Is there a gap in a qutrit chain with the moves 00 ↔ 01 ↔ 10, 02 ↔ 20 and 12 ↔ 22?

Each site of an infinite chain has the states |0⟩, |1⟩, |2⟩, and H = Σhᵢ, where hᵢ acts on 2 consecutive sites as P₁ + P₂ + P₃ + (1/2)P₄, with orthogonal projectors on
P₁: |00⟩ − 2|01⟩ + |10⟩
P₂: 2|02⟩ − |20⟩
P₃: 3|12⟩ − |22⟩
P₄: |21⟩
Bound Δ, the infimum of the positive spectrum over all finite defects and domain walls between zero-energy states.

All bounds are rounded outwards (lower ones down, upper ones up). The percentage width comes from the printed bounds, as does the percentage after “at least”, which is rounded down.

Up to period 3, the repeating pattern on which no term acts is 1.

Upper bounds. H maps a finite defect in such patterns only to other shapes and positions of it, and any positive level among these is at least Δ (z is the Bloch phase per step, tried at ±1). A search of hundreds of defects for low levels gave this example:
- …111 0 111… reaches more than 1000 shapes. Keeping 3, 10, 40, 200, 1000 of them, always adding the narrowest neighbour (widths up to 3, 5, 7, 9, 11), and minimizing ⟨H²⟩/⟨H⟩, which ignores zero modes, gives Δ ≤ 0.217, 0.139, 0.107, 0.0901, 0.0790, the last at z = 1.

On 3 sites, h₁+h₂ splits the strings on which it acts into connected classes:
000 001 010 011 100 101 110: [[2,−2,−1,0,1,0,0], [−2,5,−2,−2,0,1,0], [−1,−2,5,0,−2,0,0], [0,−2,0,4,0,−2,0], [1,0,−2,0,2,−2,1], [0,1,0,−2,−2,5,−2], [0,0,0,0,1,−2,1]]/6, characteristic polynomial x³(18x² − 36x + 17)(9x² − 18x + 7), eigenvalues 0 (×3), (3 − √2)/3, (6 − √2)/6, (6 + √2)/6, (3 + √2)/3
the 12 strings connected to 002: eigenvalues 0, 0.0139, 0.364, 0.537, 3/5, …
112 122 212 222: [[9,−3,0,0], [−3,10,0,−3], [0,0,14,−3], [0,−3,−3,2]]/10, characteristic polynomial 2000x⁴ − 7000x³ + 7900x² − 2900x + 81, eigenvalues 0.0304, 0.698, 1.28, 1.49
121 221: [[14,−3], [−3,6]]/10, eigenvalues 1/2, 3/2
211: 1/2

Lower bounds. Let εₘ be the least nonzero level of m consecutive terms with open ends. Terms more than 1 apart commute, so their products are ≥ 0, and ‖h‖ ≤ 1. Squaring the block and adding its translates, as Knabe did, then gives Δ ≥ (mεₘ − 1)/(m − 1), which no length below makes positive. More flexibly, a semidefinite program makes Σᵢⱼhᵢhⱼ/(m − |i − j|) − γΣhᵢ/m + Y⊗1 − 1⊗Y ≥ 0 on the block, where Y acts on the excited states of m − 1 terms, within each class of strings that they connect. Over all translates Y cancels and only distant products are missing, so H² ≥ γH and Δ ≥ γ.
m | largest matrix | εₘ ≥ | in the class of | unknowns in Y | γ | seconds
2 | 12 | 0.0139 | 002 | 4 | fails (≈ −0.55) | 0.02
3 | 50 | 0.0143 | 0002 | 90 | fails (≈ −0.019) | 0.04
4 | 180 | 0.0189 | 00002 | 1391 | 0.0571 | 1

What mattered at m = 4. Each version of that inequality is limited by a worst block state (uncertified), whose products at distance 0, 1, … add up to about the best γ, in units of its energy. With Y = 0 it has 30, 53, 15, 2% of its energy on successive terms, whereas Y forces equal shares.
version | % of its energy in the leading parts of h | products by distance | γ
Y = 0 | P₄: 43, P₂: 40, P₁: 13, P₃: 4 | 0.786, −1.042, 0.039, 0.003 | none
no products beyond distance 1 | P₁: 100 | 1.0000, −0.9428 | 0.0571
full | P₁: 100 | 1.0000, −0.9428, ≈0, ≈0 | 0.0571

So 0.0571 ≤ Δ ≤ 0.0790, a width of 28% of the upper bound. The level ε₄ ≤ 0.0190, with 26, 53, 18, 3% of its energy on successive terms, lies at least 66% below Δ: the ends put it inside the bulk gap.